Slowest relaxation of a stirred mixture of 3 species

N particles react by
2A ⇌ 2C, k = 1 forward, 1 back
A + B ⇌ 2B, k = 1 forward, 1 back
A + C ⇌ B + C, k = 1 forward, 1 back
at rates k·nn′/N, or k·n(n − 1)/N for like reactants. Bound the master equation's least nonzero decay rate Δ, over all compositions, as N → ∞.

All bounds are rounded outwards (lower ones down, upper ones up). The percentage width comes from the printed bounds.

Write dp/dt = −Hp/N. Detailed balance holds at A:B:C = 1:1:1, so H is similar to a sum of positive terms hᵢⱼ, one for each pair of particles. Two particles: H = [[2,−2], [−2,2]] on AA,CC; H = [[1,−2], [−1,2]] on AB,BB; H = [[1,−1], [−1,1]] on AC,BC. So a pair term has norm 4.

Upper bounds. The fractions obey a′ = −2a² − ab − ac + b² + bc + 2c², b′ = ab + ac − b² − bc, c′ = 2a² − 2c². Near an equilibrium, linear observables are eigenfunctions up to an error of order 1/√N, so each nonzero eigenvalue x of the linearized dynamics is at least Δ. Its matrix is minus the Jacobian. For example, by composition A:B:C,
1:1:1 has [[6,−2,−4], [−2,2,0], [−4,0,4]]/3, x(3x² − 12x + 8) = 0, so Δ ≤ (6 − 2√3)/3 ≤ 0.8453.

Lower bounds. H² sums products of pair terms that coincide (≥ 0), share one particle (T) or are disjoint (R ≥ 0). If T + tR ≥ κH for n particles and some fixed t, averaging over the n-subsets of N particles gives T + tR(n − 3)/(N − 3) ≥ κH(N − 2)/(n − 2). For large N the left side is at most H², so Δ ≥ κ/(n − 2). For n = 3, κ is the least generalized eigenvalue away from the zero mode. On the classes of connected states on which H acts:
AAA,AAB,ABB,ACC,BBB,BCC: H = [[6,0,0,−2,0,0], [0,4,−2,0,0,−2], [0,−2,4,0,−6,0], [−6,0,0,4,0,−2], [0,0,−2,0,6,0], [0,−2,0,−2,0,4]], T = [[24,0,0,−12,0,4], [0,10,−10,4,12,−8], [0,−10,20,0,−42,4], [−36,4,0,20,0,−12], [0,4,−14,0,30,0], [12,−8,4,−12,0,12]], (κ − 6)(κ⁴ − 6κ³ − 3κ² + 36κ − 16) = 0, κ = −2.432
AAC,ABC,BBC,CCC: H = [[4,−1,0,−6], [−2,3,−4,0], [0,−2,4,0], [−2,0,0,6]], T = [[18,−5,4,−36], [−10,12,−18,12], [4,−9,14,0], [−12,2,0,24]], 2κ³ − 17κ² + 31κ + 16 = 0, κ = −0.4164
That proves nothing.
For n = 4, t = 1, κ is the least generalized eigenvalue away from the zero mode. On the classes of connected states on which H acts:
the 9 states connected to AAAA: (κ − 8)(17κ⁷ − 869κ⁶ + 17070κ⁵ − 159194κ⁴ + 682888κ³ − 848472κ² − 1749472κ + 3016704) = 0, κ = −1.557
AAAC,AABC,ABBC,ACCC,BBBC,BCCC: H = [[9,−1,0,−6,0,0], [−3,7,−4,0,0,−6], [0,−4,7,0,−9,0], [−6,0,0,9,0,−3], [0,0,−3,0,9,0], [0,−2,0,−3,0,9]], T + R = [[90,−14,4,−84,0,24], [−42,60,−46,36,36,−72], [12,−46,74,0,−120,24], [−84,12,0,96,0,−48], [0,12,−40,0,84,0], [24,−24,8,−48,0,72]], 18κ⁵ − 639κ⁴ + 8026κ³ − 41560κ² + 72160κ + 12928 = 0, κ = −0.1633
That proves nothing.

Lower bounds on Δ as n grows. Knabe's version uses only the n-particle gap ε and the pair term's norm, and the other columns are κ/(n − 2):
n | largest matrix | gap ε of H ≥ | Knabe (ε − 4)/(n − 2) | t = 0 | t = 1 | t = 100 | seconds
3 | 6 | 0.8768 | none | fails (≈ −2.4) | fails (≈ −2.4) | fails (≈ −2.4) | 0.01
4 | 9 | 1.715 | none | fails (≈ −1.1) | fails (≈ −0.78) | 0.137 | 0.02
5 | 12 | 2.582 | none | fails (≈ −0.62) | fails (≈ −0.22) | 0.801 | 0.01
7 | 20 | 4.421 | 0.0842 | fails (≈ −0.18) | 0.269 | 0.830 | 0.02
10 | 36 | 7.095 | 0.386 | 0.0969 | 0.522 | 0.8377 | 0.04
15 | 72 | 11.36 | 0.566 | 0.282 | 0.654 | 0.8409 | 0.06
25 | 182 | 19.83 | 0.688 | 0.414 | 0.738 | 0.8429 | 0.3

So 0.8429 ≤ Δ ≤ 0.8453, a width of 0.28% of the upper bound. A worst state (uncertified) at n = 25, t = 100 has mean composition 32:35:33%, against 33:33:33% (100% in all before rounding) for the best equilibrium above.